Quantum Max Cut on a graph with 7 vertices and 12 edges

On 7 qubits, hᵢⱼ = (1 − SWAPᵢⱼ)/2 projects on a singlet. Bound the top eigenvalue λ of Σ hᵢⱼ over the 12 edges 1–2, 2–3, 2–4, 2–6, 2–7, 3–4, 3–6, 4–5, 4–6, 4–7, 5–6, 6–7.

Bounds are rounded outwards (lower ones down, upper ones up). Percentages come from the printed bounds, and the share of λ that the matching achieves is rounded down.

Any state's score bounds λ from below. A maximum cut, {1,3,5,7} | {2,4,6}, misses 2–4, 2–6, 4–6, and scores 9/2 as a product state. Singlets on the matching 2–7, 3–6, 4–5 leave 1/4 on the other edges, and score 3 + 9/4 = 5.25.

From above, a star of d edges has Σh ≤ (d+1)/2, so the positive parts of 2⟨h⟩ − 1 form a fractional matching. Its dual, yᵢ + yⱼ ≥ 1 with y = 1 on {2,4,6} (0 elsewhere), gives λ ≤ (12 + 3)/2 = 7.5.

Squares of Hermitian operators are nonnegative, and expand by h² = h and {hᵢⱼ, hᵢₖ} = (hᵢⱼ + hᵢₖ − hⱼₖ)/2. Images are under the 4 symmetries generated by (4 6) and (3 7).
  (5 − 3h₁₂ − 2(h₂₃ + h₂₇) − (h₂₄ + h₂₆))² = 25 − 12h₁₂ − 9(h₂₃ + h₂₇) − 5(h₂₄ + h₂₆) − 3(h₁₃ + h₁₇) − 1.5(h₁₄ + h₁₆) − (h₃₄ + h₃₆ + h₄₇ + h₆₇) − 2h₃₇ − 0.5h₄₆, weight 12
  (8 − 4h₁₂ − 3(h₂₃ + h₂₇) − 2(h₂₄ + h₂₆))² = 64 − 28h₁₂ − 22.5(h₂₃ + h₂₇) − 16(h₂₄ + h₂₆) − 6(h₁₃ + h₁₇) − 4(h₁₄ + h₁₆) − 3(h₃₄ + h₃₆ + h₄₇ + h₆₇) − 4.5h₃₇ − 2h₄₆, weight 6
  (4 − h₂₄ − 2(h₃₄ + h₄₅ + h₄₆ + h₄₇))² = 16 − 3h₂₄ − 5(h₃₄ + h₄₅ + h₄₆ + h₄₇) − (h₂₃ + h₂₅ + h₂₆ + h₂₇) − 2(h₃₅ + h₃₆ + h₃₇ + h₅₆ + h₅₇ + h₆₇), weight 17, 2 images
  (9 − 2h₂₄ − 4(h₃₄ + h₄₇) − 5(h₄₅ + h₄₆))² = 81 − 14h₂₄ − 24(h₃₄ + h₄₇) − 27.5(h₄₅ + h₄₆) − 4(h₂₃ + h₂₇) − 5(h₂₅ + h₂₆) − 10(h₃₅ + h₃₆ + h₅₇ + h₆₇) − 8h₃₇ − 12.5h₅₆, weight 5, 2 images
The weighted sum is ≥ 0, with constant 12×25 + 6×64 + 2×17×16 + 2×5×81 = 2038. Dropping non-edges, each coefficient of −h should reach 319:
  1–2: 12×12 + 6×28 = 312, short by 7
  2–3, 2–7: 12×9 + 6×22.5 + 2×17×1 + 2×5×4 = 317, short by 2 each
  2–4, 2–6: 12×5 + 6×16 + 17×3 + 17×1 + 5×14 + 5×5 = 319
  3–4, 3–6, 4–7, 6–7: 12×1 + 6×3 + 17×5 + 17×2 + 5×24 + 5×10 = 319
  4–5, 5–6: 17×5 + 17×2 + 5×27.5 + 5×12.5 = 319
  4–6: 12×0.5 + 6×2 + 2×17×5 + 2×5×27.5 = 463
Since h ≤ 1, λ ≤ (2038 + 11)/319 < 6.4232.

Diagonalization certifies 6.12885 ≤ λ ≤ 6.12886. Measured from the lower end, the stars are 22% off and these squares 4.8%. At level k of a hierarchy, a semidefinite program finds the best sum of squares of degree-k polynomials in Paulis or swaps:
  Pauli level 1 (12 moments): λ ≤ 7.8751, 28% off
  swap level 1 (53 moments): λ ≤ 6.1501, 0.35% off
  Pauli level 2 (53 moments): λ ≤ 6.1322, 0.055% off
  swap level 2 (89 moments, 0.3 s): λ ≤ 6.12886, <0.001% off

Uncertified ⟨h⟩ at swap level 1 (in brackets, the top eigenstate), for one edge of each symmetry class: 0.87 (0.89) on 1–2, 0.43 (0.42) on 2–3, 0.25 (0.23) on 2–4, 0.63 (0.63) on 3–4, 0.70 (0.71) on 4–5, 0.001 (0.00) on 4–6. The relaxation puts 7.508 on the 21 pairs within {1…7}, where a total spin ≥ 1/2 allows (7 − 1)(7 + 3)/8 = 7.5. That constraint alone gives 6.1499, closing 1% of the gap.

Total spin 7/2 scores 0. For each lower total spin S, the top eigenvalue, and its bound from swap level 1 with ⟨hS²⟩ = S(S+1)⟨h⟩ imposed:
  S = 5/2, irrep [6,1], dimension 7 − 1 = 6: x/2 ≈ 3.148, where x⁴ − 15x³ + 74x² − 132x + 70 = 0; bound 3.149
  S = 3/2, irrep [5,2], dimension 21 − 7 = 14: 5.203; bound 5.213
  S = 1/2, irrep [4,3], dimension 35 − 21 = 14: 6.129; bound 6.140
Only S = 1/2 has a bound reaching λ.

By the printed squares alone, the matching achieves 5.25/6.4232 ≥ 81.7% of λ.